A parabolic quantum dot with Dresselhaus coupling in a magnetic field

An electron in the continuum plane has H = ½π² + ½r² + 0.75(σ_xπ_x − σ_yπ_y) + ½σ_z, with π = p + 0.75(−y, x) for a field B = 1.5, Pauli matrices σ and ħ = m = e = 1. Enclose E, the lowest level with J = L_z − σ_z/2 = −3/2.

Bounds, including intermediate ones, are rounded outwards (lower ones down, upper ones up). Relative gaps and percentages come from the printed numbers.

The Fock–Darwin frequencies are Ω = √(1 + 0.5625) = 1.25 and Ω ± B/2 = 2 and 0.5. With n₊ and n₋ circular quanta, L_z = n₊ − n₋ and the energy is 1.25 + 2n₊ + ½n₋ + ½σ_z. The coupling raises n₊ while turning ↓ to ↑, with the squared element (0.75·2)²(n₊ + 1)/1.25 = 1.8(n₊ + 1), and raises n₋ while turning ↑ to ↓, with 0.1125(n₋ + 1). The sector is a chain with energies aᵢ and bonds bᵢ from i to i + 1:
i | n₊, n₋, spin | aᵢ | bᵢ²
0 | 0, 1, ↑ | 2.25 | 0.225
1 | 0, 2, ↓ | 1.75 | 1.8
2 | 1, 2, ↑ | 4.75 | 0.3375
3 | 1, 3, ↓ | 4.25 | 3.6
4 | 2, 3, ↑ | 7.25 | 0.45
5 | 2, 4, ↓ | 6.75 | 5.4
6 | 3, 4, ↑ | 9.75 | 0.5625
7 | 3, 5, ↓ | 9.25 | 7.2

Read as a gauge field, the coupling costs 0.5625, and the diamagnetic inequality gives H ≥ 1 − 0.5625 − 0.5 = −0.0625. Completing a square on each mode instead leaves 1.25 − 0.5 − 0.9 for ↓ and 1.25 + 0.5 − 0.225 for ↑, so H ≥ −0.15.

Cutting the chain gives upper bounds. For lower bounds, Cauchy–Schwarz trades each bond b of the tail for shifts −w and −b²/w of its two sites. If the tail then stays above ε, there are at most as many levels below ε as negative pivots dᵢ = aᵢ − ε − bᵢ²/dᵢ₊₁.

Keep 3 sites, with w alternating between 0.14 and 0.72 from b₂ on. Site 3 becomes 4.25 − 0.72 − 0.3375/0.14 ≥ 1.119, and site 4 becomes 7.25 − 0.14 − 3.6/0.72 ≥ 2.110. Every two sites these rise by 1.7 and 0. At ε = 1.055:
  d₂ = 3.695 − 0.14 ≈ 3.555
  d₁ = 0.695 − 1.8/3.555 ≈ 0.18867
  d₀ = 1.195 − 0.225/0.18867 ≈ 0.0024
With no negative pivots, E ≥ 1.055. The plain cut at ε = 1.071 has
  d₂ = 3.679
  d₁ = 0.679 − 1.8/3.679 ≈ 0.189737
  d₀ = 1.179 − 0.225/0.189737 ≈ −0.0069
With one negative pivot, E ≤ 1.071.

Keep 6 sites, with w alternating between 0.72 and 0.076 from b₅ on. Site 6 becomes 9.75 − 0.076 − 5.4/0.72 ≥ 2.1740000, and site 7 becomes 9.25 − 0.72 − 0.5625/0.076 ≥ 1.1286842. Every two sites these rise by 0 and 1.0. At ε = 1.0564314:
  d₅ = 5.6935686 − 0.72 ≈ 4.9736
  d₄ = 6.1935686 − 0.45/4.9736 ≈ 6.10309
  d₃ = 3.1935686 − 3.6/6.10309 ≈ 2.6037035
  d₂ = 3.6935686 − 0.3375/2.6037035 ≈ 3.563945546
  d₁ = 0.6935686 − 1.8/3.563945546 ≈ 0.188510378
  d₀ = 1.1935686 − 0.225/0.188510378 ≈ 0.00000036
With no negative pivots, E ≥ 1.0564314. The plain cut at ε = 1.0564374 has
  d₅ = 5.6935626
  d₄ = 6.1935626 − 0.45/5.6935626 ≈ 6.11452597
  d₃ = 3.1935626 − 3.6/6.11452597 ≈ 2.604800688
  d₂ = 3.6935626 − 0.3375/2.604800688 ≈ 3.5639941453
  d₁ = 0.6935626 − 1.8/3.5639941453 ≈ 0.1885112653
  d₀ = 1.1935626 − 0.225/0.1885112653 ≈ −0.000000022
With one negative pivot, E ≤ 1.0564374.

In exact arithmetic, with gaps relative to the oscillator energy 1.25:
sites | first w | lower | upper | relative gap | seconds
1 | 1.4 | 0.8 | 2.3 | 1.2 | 0.02
2 | 0.72 | 0.86 | 1.47 | 0.49 | 0.04
3 | 0.14 | 1.055 | 1.071 | 0.013 | 0.04
4 | 0.72 | 1.0556 | 1.0591 | 0.0028 | 0.04
5 | 0.091 | 1.056431 | 1.056478 | 3.8e-5 | 0.04
6 | 0.72 | 1.0564314 | 1.0564374 | 4.8e-6 | 0.05
8 | 0.72 | 1.0564323134 | 1.0564323179 | 3.6e-9 | 0.04

The eigenstate's weights on sites 0 to 5 are about 0.12080, 0.76488, 0.10839, 0.00540, 5.2e-4 and 9.1e-6 (uncertified). They give ⟨σ_z⟩ ≈ −0.541. Second-order perturbation theory from site 1 gives 1.75 − 0.225/0.5 − 1.8/3 ≈ 0.700, which is below the best lower bound by 29% of 1.25.

The lowest level at six values of J:
J | without the coupling | lower | upper
3/2 | 2.75 | 1.82298 | 1.82299
1/2 | 0.75 | 0.23154 | 0.23155
−1/2 | 1.25 | 0.63787 | 0.63788
−3/2 | 1.75 | 1.05643 | 1.05644
−5/2 | 2.25 | 1.48338 | 1.48339
−7/2 | 2.75 | 1.91654 | 1.91655
Of these, J = 1/2 is the lowest.